The ground-state spin of Fe₆ as a sulfide-bridged prismane

Sites 1, 2, 4, 5 are Fe³⁺ (s = 5/2); sites 3, 6 are Fe²⁺ (s = 2). H = Σ J Sᵢ·Sⱼ over 12 bonds (model values, cm⁻¹):
J = 400 on 1–5, 2–4
J = 200 on 1–2, 4–5
J = 150 on 1–3, 2–6, 3–5, 4–6
J = 100 on 1–6, 2–3, 3–4, 5–6
Without diagonalizing, which total spin from 0 to 14 has the least energy E(S)? M is the total Sᶻ.

Bounds are rounded outwards (lower ones down, upper ones up) unless marked “about”. Differences and the percentage come from the printed bounds.

Lieb–Mattis fails on the loop 1–2–3–1, with its 3 antiferromagnetic bonds. A best collinear state turns 2, 5 down and frustrates 1–3, 1–6, 3–4, 4–6, for an energy −12500 + 2×2500 = −7500 and |M| = 4. Others tie with it at |M| = 0.

S(A) sums the spins on the sites A, and a ⊗ b → c gives the sizes of two spins and of their sum. In a coupled state Sᵢ acts as gᵢS(A) (projection theorem), with g = 1 at first. Joining A to B adds the energy K times the product S(A)·S(B), where K = Σ J gᵢgⱼ over the bonds between them:
  Align S(1,4) to 5: g = 1/2.
  Align S(2,5) to 5: g = 1/2.
  Align S(3,6) to 4: g = 1/2.
  S(1,4) with S(2,5), 5 ⊗ 5 → 2: product (6 − 30 − 30)/2 = −27, K = 2×200×(1/2)×(1/2) + 2×400×(1/2)×(1/2) = 300, energy −8100; g scales by 1/2 and 1/2.
  S(1,2,4,5) with S(3,6), 2 ⊗ 4 → 2: product (6 − 6 − 20)/2 = −10, K = 4×150×(1/4)×(1/2) + 4×100×(1/4)×(1/2) = 125, energy −1250.
So min E ≤ −8100 − 1250 = −9350, with S = 2. A matrix-product state certifies E(2) ≤ −9446.2. Any sector with a lower bound above that is out.

Split H − 925M into solvable pieces, whose minima add up to a lower bound. M′ is a piece's own M:
  6.25 S(1,2,3)² − 37.5M′ is least at spin 2: 6.25×6 − 37.5×2 = −37.5; likewise S(1,2,6)², S(3,4,5)² and S(4,5,6)²
  68.75 S(1,3,5)² − 412.5M′ is least at spin 2: 68.75×6 − 412.5×2 = −412.5; likewise S(2,4,6)²
  43.75 S(1,5,6)² − 262.5M′ is least at spin 2: 43.75×6 − 262.5×2 = −262.5; likewise S(2,3,4)²
  175 S(1,4)·S(2,5) − 175M′ is least at 5 ⊗ 5 → 0: 175×(−30) − 175×0 = −5250
Bonds in several pieces get their full J: 175 + 2×12.5 = 200 on 1–2; 137.5 + 12.5 = 150 on 1–3; 175 + 137.5 + 87.5 = 400 on 1–5; 87.5 + 12.5 = 100 on 1–6 (and bonds equivalent by symmetry). The pieces' fields total 412.5 + 262.5 + 175 + 2×37.5 = 925 on 1, 2, 4, 5; 412.5 + 262.5 + 2×37.5 = 750 on 3, 6. The field missing on single spins costs at most 2×175×2 = 700. Subtract the squares' s(s+1) terms, 5875. The sum is −4×37.5 − 2×412.5 − 2×262.5 − 5250 − 700 − 5875 = −13325, so at M = S, E(S) ≥ −13325 + 925S. That reaches −9446.2 at S ≈ 4.19, and excludes S ≥ 5.

A moment bound minimizes ⟨H⟩ requiring only ⟨O†O⟩ ≥ 0 for spin polynomials O of a given degree (at degree 3, scalars and vectors on connected sites), and that S² acts as S(S+1) in the moments used. Optimality adds two facts about a sector's lowest state: ⟨[H, Sᵢ·Sⱼ×Sₖ]⟩ = 0, and ⟨[O, [H, O]]⟩ ≥ 0 for O = Σ c Sᵢ·Sⱼ. Certified bounds on E(S) (costs are for S = 2), with a dash where one wasn't run:
S | multiplets | degree 1 (6 moments, <0.1 s) ≥ | degree 2 (45, <0.1 s) ≥ | + optimality (45, 0.1 s) ≥ | + degree 3 (228, 2 s) ≥ | trial ≤
0 | 90 | −10537.6 | −9150.4 | – | – | –
1 | 255 | −10814.0 | −9232.0 | −9229.8 | −9207.0 | −9202.6
2 | 381 | −11100.1 | −9465.0 | −9463.9 | −9446.4 | −9446.2
3 | 454 | −11069.9 | −9442.7 | −9441.6 | −9428.5 | −9428.3
4 | 470 | −10734.1 | −9117.1 | – | – | –
The spins not listed are already excluded.

Degree 1 removes none; degree 2 removes S = 0, 1, 3 and 4. E(2) is enclosed to 0.2 cm⁻¹ (0.0021% of 9446.2). So the ground state has S = 2, and not the collinear 0 or 4. The lowest level of another spin lies between −9428.5 + 9446.2 = 17.7 and −9428.3 + 9446.4 = 18.1 cm⁻¹ higher. In H − hM, no higher spin crosses before h = 17.7 cm⁻¹, about 19 T at g = 2 (0.9337 cm⁻¹ per tesla).

Uncertified mean ⟨Sᶻᵢ⟩ at M = S = 2 in the last relaxation (trial state in brackets): −0.33 (−0.33) on {1,2,4,5}, 1.67 (1.67) on {3,6}. Over all sites they add up to M, apart from rounding.